Bounds on ground-state correlations in the attractive Hubbard model on the sawtooth chain at n = 1

Spin-½ electrons move on an infinite one-dimensional lattice with sites A and B in each cell. Each cell's bonds, with the far end's cell offset in brackets, are of two types:
  α (base): A–A(1), with t = 1
  β (teeth): A–B, B–A(1), with t = 1.4
Coordination numbers are 4 for A, and 2 for B.

  H = −Σ_bonds t T_ij + Σ_sites U d_i,

with T_ij = Σ_σ (c†_iσ c_jσ + h.c.), n_i = n_i↑ + n_i↓ and d_i = n_i↑ n_i↓. Here U = −8. There is n = 1 electron per site, and e is the ground-state energy per site. What can be proved about ⟨d(A0)⟩ and ⟨T(A0,B0)⟩ and about other local means, in any ground state averaged over the translations and point symmetries of H? Sites are named by position, so B1 is site B of cell 1.

Bounds and proved ranges are rounded outwards (lower ends down, upper ends up), and a tiny safety margin can shift even round values. Percentages and ratios come from the printed numbers.

Averaging also over spin rotations changes none of the means bounded here. The state's expectation values (moments) have the given density, and obey four more kinds of constraint. Minimizing and maximizing a mean over all symmetric moments that do so is a semidefinite program, whose dual certifies the range.

Positivity: ⟨O†O⟩ ≥ 0 for every O on one bond, and for all linear combinations of the following. Operators are taken from windows: those of radius 0 to 3, counted in bonds, around the site B0 hold 1, 3, 7 and 11 sites. The largest supplies c_i; b_i. That of radius 1 supplies S_i; {n_i, n_i²}; c_i c_i; c†_i c_j; c_i c_j; ñ_i c_j; S_i c_j; c†_i c_j c_j; S_i S_j; c†_i c_j c_k; S_i b_j; ñ_i ñ_j c_k. Here a pair i, j is a bond; a triple i, j, k is any three connected sites; ñ_i = n_i − 1; b_iσ = (2n_i,−σ − 1)c_iσ; S is the spin. Adjoints and all spin components are included. Positivity is also imposed for all O on the sites A0 B0 A1, B0 A1 B1, A0 A1 B1 and A0 A1 A2. These involve 472 moments and give e ≥ −4.7839.

Energy: a ground state lies below every trial state. Uncorrelated sites, filled at random so as to minimize just the on-site terms, have energy −4. A BCS state (on-site pair amplitudes up to 0.42) gives e ≤ −4.5908. Matrix-product states of bond dimension 16 and 40 give e ≤ −4.7469 and −4.7470. So the moments' energy is held below −4.7470.

Stationarity: ⟨[H, O]⟩ = 0 for every number-conserving O. A search among O of low degree gave 28 independent equations with no new moments, raising the bound to −4.7811. Of four simple examples, the three most violated without stationarity follow. We write P_ij = c†_i↑ c†_i↓ c_j↓ c_j↑ + h.c., X_ij = Σ_σ (c†_iσ c_jσ + h.c.) n_i,−σ, Y_ij = Σ_σ (c†_iσ c_jσ + h.c.)(n_i,−σ − n_j,−σ)², S_ij = ½ c†_i σ c_j + h.c. (σ being the Pauli matrices) and R_kij = c†_k↑ c†_k↓ (c_i↓ c_j↑ + c_j↓ c_i↑) + h.c.
O = Σ_σ n_i,−σ c†_iσ c_jσ − h.c., with i = A1, j = B1, gives after merging equivalent terms
  5.6⟨d(A1)⟩ − 1.4⟨n(A1) n(B1)⟩ + 5.6⟨S(A1)·S(B1)⟩ + 2.8⟨P(A1,B1)⟩ − 4⟨X(A1,B1)⟩ + 4⟨X(B1,A1)⟩ − 4⟨Y(A1,B1)⟩ + 1.4⟨X(A1,A2)⟩ − 0.5⟨n(A1) T(B1,A2)⟩ + 2⟨S(A1)·S(B1,A2)⟩ + ⟨R(A1,B1,A2)⟩ − 0.5⟨n(A1) T(A0,B1)⟩ + 2⟨S(A1)·S(A0,B1)⟩ + ⟨R(A1,A0,B1)⟩ − 0.7⟨n(A1) T(B0,B1)⟩ + 2.8⟨S(A1)·S(B0,B1)⟩ + 1.4⟨R(A1,B0,B1)⟩ = 0.
Without stationarity, the moments found at the lowest and highest ⟨d(A0)⟩ make it −0.24 and 0.21.
O = Σ_σ c†_iσ c_jσ − h.c., with i = B1, j = A1, gives after merging equivalent terms
  −2.8⟨n(A1)⟩ + 2.8⟨n(B1)⟩ + ⟨T(A1,B1)⟩ + 8⟨X(A1,B1)⟩ − 8⟨X(B1,A1)⟩ − 1.4⟨T(A1,A2)⟩ + ⟨T(A0,B1)⟩ + 1.4⟨T(B0,B1)⟩ = 0.
From the best trial state's unrounded means these terms are about −1.777, 3.823, 0.827, 2.258, −4.076, −0.596, −0.090 and −0.369, which cancel to three decimals. Without stationarity, the moments found at the lowest and highest ⟨d(A0)⟩ make it 0.22 and −0.24.
O = Σ_σ n_i,−σ c†_iσ c_jσ − h.c., with i = A2, j = A1, gives after merging equivalent terms
  4⟨d(A1)⟩ + 1.4⟨X(A1,B1)⟩ − ⟨n(A1) n(A2)⟩ + 4⟨S(A1)·S(A2)⟩ + 2⟨P(A1,A2)⟩ − 4⟨Y(A1,A2)⟩ + 1.4⟨X(A1,B2)⟩ + ⟨X(A0,A2)⟩ − 0.7⟨n(A1) T(B1,A2)⟩ + 2.8⟨S(A1)·S(B1,A2)⟩ + 1.4⟨R(A1,B1,A2)⟩ − 0.7⟨n(A2) T(A1,B2)⟩ + 2.8⟨S(A2)·S(A1,B2)⟩ + 1.4⟨R(A2,A1,B2)⟩ − 0.5⟨n(A2) T(A1,A3)⟩ + 2⟨S(A2)·S(A1,A3)⟩ + ⟨R(A2,A1,A3)⟩ = 0.
Without stationarity, the moments found at the lowest and highest ⟨d(A0)⟩ make it −0.17 and −0.11.

Stability: the state is a ground state of H − μN for some chemical potential μ, so ⟨O†[H − μN, O]⟩ ≥ 0. This is imposed for linear combinations of one-site operators from the window of radius 1. Since μ is unknown, they have to conserve N. For Hermitian O it is the sum rule ⟨[O, [H, O]]⟩ ≥ 0:
  O = d(A0) gives 2.8⟨X(A0,B0)⟩ + 2⟨X(A0,A1)⟩ ≥ 0;
  O = n(A0) gives 2.8⟨T(A0,B0)⟩ + 2⟨T(A0,A1)⟩ ≥ 0.

The table has the proved ranges as constraints are added, and then as some are weakened again.
constraints | ⟨d(A0)⟩ | ⟨T(A0,B0)⟩ | seconds
single bonds and energy | 0.000 to 0.952 | 0.243 to 2.000 | 0.1
positivity and energy | 0.133 to 0.514 | 0.635 to 0.981 | 3
+ stationarity | 0.179 to 0.464 | 0.703 to 0.897 | 3
+ stability | 0.179 to 0.464 | 0.703 to 0.897 | 2
all four, with the mean-field ceiling −4.5908 | 0.099 to 0.734 | 0.445 to 0.980 | 2
no energy ceiling | 0.000 to 0.861 | −0.001 to 1.054 | 2
no energy ceiling and no stability | 0.000 to 0.861 | −1.064 to 1.054 | 2
For ⟨d(A0)⟩, stationarity narrows the range by 25%. With no ceiling it is 3.0 times as wide. For ⟨T(A0,B0)⟩, stationarity narrows the range by 44%. With no ceiling it is 5.4 times as wide, and there stability cuts 50% of the range.

With all constraints, the proved ranges are these, beside uncertified values.
mean | bonds apart | proved range | best trial state | mean field
⟨n(B0)⟩ | 0 | 0.928 to 1.469 | 1.365 | 1.229
⟨n(A0)⟩ | 0 | 0.531 to 1.072 | 0.635 | 0.771
⟨d(A0)⟩ | 0 | 0.179 to 0.464 | 0.231 | 0.307
⟨d(B0)⟩ | 0 | 0.400 to 0.667 | 0.613 | 0.557
⟨T(A0,B0)⟩ | 1 | 0.703 to 0.897 | 0.827 | 0.657
⟨T(A0,A1)⟩ | 1 | 0.253 to 0.600 | 0.426 | 0.428
⟨S(A0)·S(B0)⟩ | 1 | −0.054 to −0.037 | −0.046 | −0.041
⟨S(A0)·S(A1)⟩ | 1 | −0.039 to −0.005 | −0.017 | −0.017
⟨n(A0) n(A1)⟩ | 1 | 0.119 to 1.331 | 0.352 | 0.571
⟨n(A0) n(B0)⟩ | 1 | 0.424 to 0.794 | 0.583 | 0.894
⟨P(A0,B0)⟩ | 1 | 0.285 to 0.564 | 0.449 | 0.391
⟨P(A0,A1)⟩ | 1 | −0.009 to 0.451 | 0.181 | 0.340

The sign of the spin correlation is antiferromagnetic for ⟨S(A0)·S(B0)⟩ and ⟨S(A0)·S(A1)⟩. The ranges prove, for instance, ⟨T(A0,B0)⟩ > ⟨T(A0,A1)⟩. They exclude the mean-field value of ⟨T(A0,B0)⟩ and ⟨n(A0) n(B0)⟩. The energy itself is known to 4.6% of the 0.7470 gained over the uncorrelated sites: −4.7811 ≤ e ≤ −4.7470.